Positive kernels for the spin-1 chain with Ising couplings (1/2)^(r − 1), a transverse field and short-range Ising bonds

Each site n ∈ ℤ has a spin Sₙ of length 1 (ħ = 1), and

H = Σₙ Σᵣ J(r) SˣₙSˣₙ₊ᵣ + Σₙ [−1.5 Sᶻₙ + 0.5 SˣₙSˣₙ₊₁],

with J(r) = (1/2)^(r − 1) for every r ≥ 1. Bound the ground-state energy per site, e, with no cut-off on the range.

Bounds are rounded outwards (lower ones down, upper ones up), and each term of a lower bound is rounded down. Gaps and percentages come from the printed numbers.

For a block of ℓ adjacent spins with total spin T, let Q(ℓ) = (Tˣ)² ≥ 0. Summed over positions, it holds each pair at distance r < ℓ with weight 2(ℓ − r), and each (Sˣₙ)² with weight ℓ. Since J = 1, 1/2, 1/4, 1/8, 1/16, 1/32, … is convex, the numbers a(ℓ) = [J(ℓ − 1) − 2J(ℓ) + J(ℓ + 1)]/2 are positive: a(4) = 1/32, a(5) = 1/64, a(6) = 1/128, a(7) = 1/256, …. Per site, the sum of a(ℓ)Q(ℓ) over ℓ ≥ 4 is ½G(0) (Sˣₙ)² + Σᵣ G(r) SˣₙSˣₙ₊ᵣ, where G equals J for r ≥ 3 and continues inwards along a straight line, G(2) = 3/8, G(1) = 1/2 and G(0) = 5/8. G is called a positive kernel because this operator is nonnegative.

Taking that operator out of H leaves J − G = 1/2 at r = 1 and 1/8 at r = 2, the short-range terms, and the self-energy −(5/16) (Sˣₙ)². This is the sum of the translates of

K = (1/2) (Sˣ₁Sˣ₂ + Sˣ₂Sˣ₃) + (1/8) Sˣ₁Sˣ₃ − (1/2) (Sᶻ₁ + Sᶻ₂ + Sᶻ₃) − (5/48) [(Sˣ₁)² + (Sˣ₂)² + (Sˣ₃)²],

and so at least K's lowest level per site. The sectors of K begin at −1.84122 for even parity of the number of steps down from all spins up and −1.705 for odd. So e ≥ −1.8413.

A matrix-product state of bond dimension 24, with blocks of over 49 spins bounded piecewise by Cauchy–Schwarz, gives e ≤ −1.698. It has ⟨Q(4)⟩ = 1.06, ⟨Q(5)⟩ = 1.37, ⟨Q(6)⟩ = 1.46, ⟨Q(7)⟩ = 1.73 and ⟨Q(12)⟩ = 2.64. Its Σ a(ℓ)⟨Q(ℓ)⟩ over 4 ≤ ℓ ≤ 49 is 0.0807, which is 56% of the gap from −1.698 down to −1.8413.

Using only blocks with ℓ ≥ 6 gives G(0), …, G(4) ≈ 0.2188, 0.1875, 0.15625, 0.1250, 0.0938, so J − G ≈ 0.8125, 0.3438, 0.1250, 0.0312. Sharing each remaining term unevenly among its copies on five spins gives

K = 0.26 Sˣ₁Sˣ₂ + 0.38 Sˣ₂Sˣ₃ + 0.4125 Sˣ₃Sˣ₄ + 0.26 Sˣ₄Sˣ₅ + 0.14 Sˣ₁Sˣ₃ + 0.0638 Sˣ₂Sˣ₄ + 0.14 Sˣ₃Sˣ₅ + 0.0625 Sˣ₁Sˣ₄ + 0.0625 Sˣ₂Sˣ₅ + 0.0312 Sˣ₁Sˣ₅ − 0.02 Sᶻ₁ − 0.6 Sᶻ₂ − 0.24 Sᶻ₃ − 0.62 Sᶻ₄ − 0.02 Sᶻ₅ + 0.04 (Sˣ₁)² − 0.12 (Sˣ₂)² + 0.0506 (Sˣ₃)² − 0.12 (Sˣ₄)² + 0.04 (Sˣ₅)².

The sectors of K begin at −1.7323 for even parity and −1.726 for odd. So e ≥ −1.7323 − 0.0003 (rounding of the couplings) = −1.7326.

Below, couplings that fit in a cluster are bounded by minimizing over density matrices with equal left and right marginals. The longer ones are each set to their least value, −J(r), or absorbed in a kernel that equals J at those distances. It is the straight line, or an optimized one that may hold any squares of weighted sums of 25 adjacent spins. A gap is the distance to −1.698 as a fraction of |e| ≈ 1.698.

spins | ΣJ beyond the cluster | bond by bond | gap | straight line | gap | optimized | gap | its time
3 | 0.50 | −2.234 | 32% | −1.803 | 6.2% | −1.769 | 4.2% | 0.09 s
4 | 0.25 | −2.010 | 18% | −1.765 | 3.9% | −1.751 | 3.1% | 0.2 s
5 | 0.13 | −1.835 | 8.1% | −1.731 | 1.9% | −1.720 | 1.3% | 3 s

Altogether −1.720 ≤ e ≤ −1.698. The lower bound comes from the table's optimized entry for five spins, by a separate certificate that is not printed. On five spins the optimized kernel leaves a gap of 0.022, 6.2 times smaller than the 0.137 from bounding far bonds one by one. The kernels there, and the uncertified means of SˣₙSˣₙ₊ᵣ, are:

r | J | straight-line G | optimized G | mean with the optimized G | in the trial state
0 | – | 0.219 | 0.130 | – | –
1 | 1.0 | 0.188 | 0.094 | −0.386 | −0.375
2 | 0.50 | 0.156 | 0.065 | 0.274 | 0.235
3 | 0.25 | 0.125 | 0.057 | −0.262 | −0.182
4 | 0.13 | 0.094 | 0.063 | 0.266 | 0.137